The scattering length of the finite-range potential (1 − r)³ in the s wave, bounded by its Born series

In the continuum in three dimensions, H = −∇² + g v(r) (ħ = 1, mass ½), with v(r) = (1 − r)³ for r < 1 and v = 0 beyond. At zero energy and ℓ = 0 the radial function R approaches 1 − a/r. How tightly do N Born terms confine a at g = 600 and g = −16, and what changes with ℓ = 1?

Bounds are rounded outwards (lower ones down, upper ones up), as is the limit on the eigenvalues x, but coefficients in formulas go to the nearest. Percentages, except shares of μ, come from the printed numbers.

Expand R = Σ(−g)ⁿfₙ from the free solution f₀ = 1. Later orders are bounded and solve −fₙ₊₁″ − 2fₙ₊₁′/r = v fₙ with fₙ₊₁′(1) = −fₙ₊₁(1). Then a = m₀g − m₁g² + m₂g³ − …, with mₙ = fₙ₊₁(1).

v f₀ = 1 − 3r + 3r² − r³
f₁ = 1/20 − r²/6 + r³/4 − 3r⁴/20 + r⁵/30
m₀ = 1/60 ≈ 0.01666667
v f₁ = 1/20 − 3r/20 − r²/60 + 7r³/10 − 7r⁴/5 + 7r⁵/5 − 4r⁶/5 + r⁷/4 − r⁸/30
f₂ = 7/3600 − r²/120 + r³/80 + r⁴/1200 − 7r⁵/300 + r⁶/30 − r⁷/40 + r⁸/90 − r⁹/360 + r¹⁰/3300
m₁ = 23/39600 ≈ 0.0005808081
v f₂ = 7/3600 − 7r/1200 − r²/400 + 8r³/225 − 37r⁴/600 + r⁵/50 + 7r⁶/75 − 47r⁷/240 + 377r⁸/1800 − 13r⁹/90 + 221r¹⁰/3300 − 403r¹¹/19800 + 73r¹²/19800 − r¹³/3300
f₃ = 109/1512000 − 7r²/21600 + 7r³/14400 + r⁴/8000 − 4r⁵/3375 + 37r⁶/25200 − r⁷/2800 − 7r⁸/5400 + 47r⁹/21600 − 377r¹⁰/198000 + 13r¹¹/11880 − 17r¹²/39600 + 31r¹³/277200 − 73r¹⁴/4158000 + r¹⁵/792000
m₂ = 1/47250 ≈ 0.00002116402
m₃ = 191/246240000, m₄ ≈ 2.845299×10⁻⁸, m₅ ≈ 1.043855×10⁻⁹, m₆ ≈ 3.829674×10⁻¹¹

These are moments of a positive measure μ on the eigenvalues x of the Birman–Schwinger kernel K = √v (−∇²)⁻¹ √v, and a = ∫ g dμ/(1 + gx). Here Tr K = 1/20 = 0.05, which exceeds each x, so 0 < x < 1/20. For g > −20, Jensen's inequality for dμ shows that (g/60)/(1 + 23g/660) is below a for repulsion and above it for attraction. For x dμ it gives a ≤ g/60 − (23g²/39600)/(1 + 88g/2415). For (1 − 20x)dμ, whose mean is (m₁ − 20m₂)/(m₀ − 20m₁) = 131/4200, it gives a ≥ (35g/2607)/(1 + 131g/4200) + (169g/52140)/(1 + g/20). With m₀m₂ − m₁² = 169/10977120000, m₀m₃ − m₁m₂ = 241/379209600000 and m₁m₃ − m₂² ≈ 2.5973×10⁻¹², the two-point Gauss rule sharpens the first formula to (g/60 + 1363g²/12715560)/(1 + 2651g/64220 + 0.000168703g²). Decimals are shown rounded, while these formulas, the Born sums and the bounds use unrounded ones. The tables use such rules for N moments, fixing nodes at the ends of the range as needed (Radau, Lobatto), and gaps are relative to a as found by direct integration.

At g = 600 the series diverges, its radius being below m₀/m₁ ≈ 28.70:
N | Born sum | lower | upper | gap
1 | 10.00 | 0.322 | 10.00 | 1660%
2 | −199.1 | 0.456 | 3.26 | 482%
3 | 4372 | 0.471 | 0.855 | 66%
4 | −96150 | 0.561 | 0.819 | 44%
5 | 2116000 | 0.563 | 0.598 | 6.0%
6 | −4.659×10⁷ | 0.5805 | 0.597 | 2.8%
7 | 1.025×10⁹ | 0.5806 | 0.58302 | 0.42%
Direct integration (uncertified) gives 0.58232, so the upper bound has 92% of the slack at N = 4. The hard sphere's a ≤ 1 beats the upper bound up to N = 2.

At g = −16 the sector has no bound state, since 16 < 20:
N | Born sum | lower | upper | gap
1 | −0.2667 | −1.334 | −0.266 | 171%
2 | −0.4154 | −1.011 | −0.602 | 65%
3 | −0.5020 | −0.689 | −0.6232 | 11%
4 | −0.5529 | −0.6315 | −0.625085 | 1.0%
5 | −0.5827 | −0.62523 | −0.62511462 | 0.018%
6 | −0.6002 | −0.6251187 | −0.6251154584 | 0.00052%
Direct integration (uncertified) gives −0.6251154660, so the four-term sum misses by 12% and the Gauss rule by 0.0049%.

With ℓ = 1, R approaches r − a/r², R/r = Σ(−g)ⁿfₙ, f₀ = 1 and −fₙ₊₁″ − 4fₙ₊₁′/r = v fₙ with fₙ₊₁′(1) = −3fₙ₊₁(1):
v f₀ = 1 − 3r + 3r² − r³
f₁ = 1/60 − r²/10 + r³/6 − 3r⁴/28 + r⁵/40
m₀ = 1/840 ≈ 0.001190476
v f₁ = 1/60 − r/20 − r²/20 + 9r³/20 − 127r⁴/140 + 53r⁵/56 − 473r⁶/840 + 51r⁷/280 − r⁸/40
f₂ = 5/28224 − r²/600 + r³/360 + r⁴/560 − 9r⁵/800 + 127r⁶/7560 − 53r⁷/3920 + 43r⁸/6720 − 17r⁹/10080 + r¹⁰/5200
m₁ = 1/140400 ≈ 7.122507×10⁻⁶
m₂ ≈ 5.268080×10⁻⁸, m₃ ≈ 4.117153×10⁻¹⁰
Now Tr K = 1/60 ≈ 0.016667 and Tr K² = 3/39200 ≈ 0.000076531, so 0 < x < 1/114. For g > −114, 0.000570379g/(1 + 0.00295077g) + 0.000620098g/(1 + g/114) ≤ a ≤ g/840 − (g²/140400)/(1 + 0.00739638g). At g = 600 that is 0.182 ≤ a ≤ 0.243, around the integrated 0.2026, a gap of 30% instead of 66%. The Gauss rule (g/840 + 4.29223×10⁻⁶ g²)/(1 + 0.00958838g + 0.0000131145g²) gives a ≥ 0.1969. Numerically, the largest x is 1/124.7 instead of 1/27.26, and its share of μ 66% instead of 94%.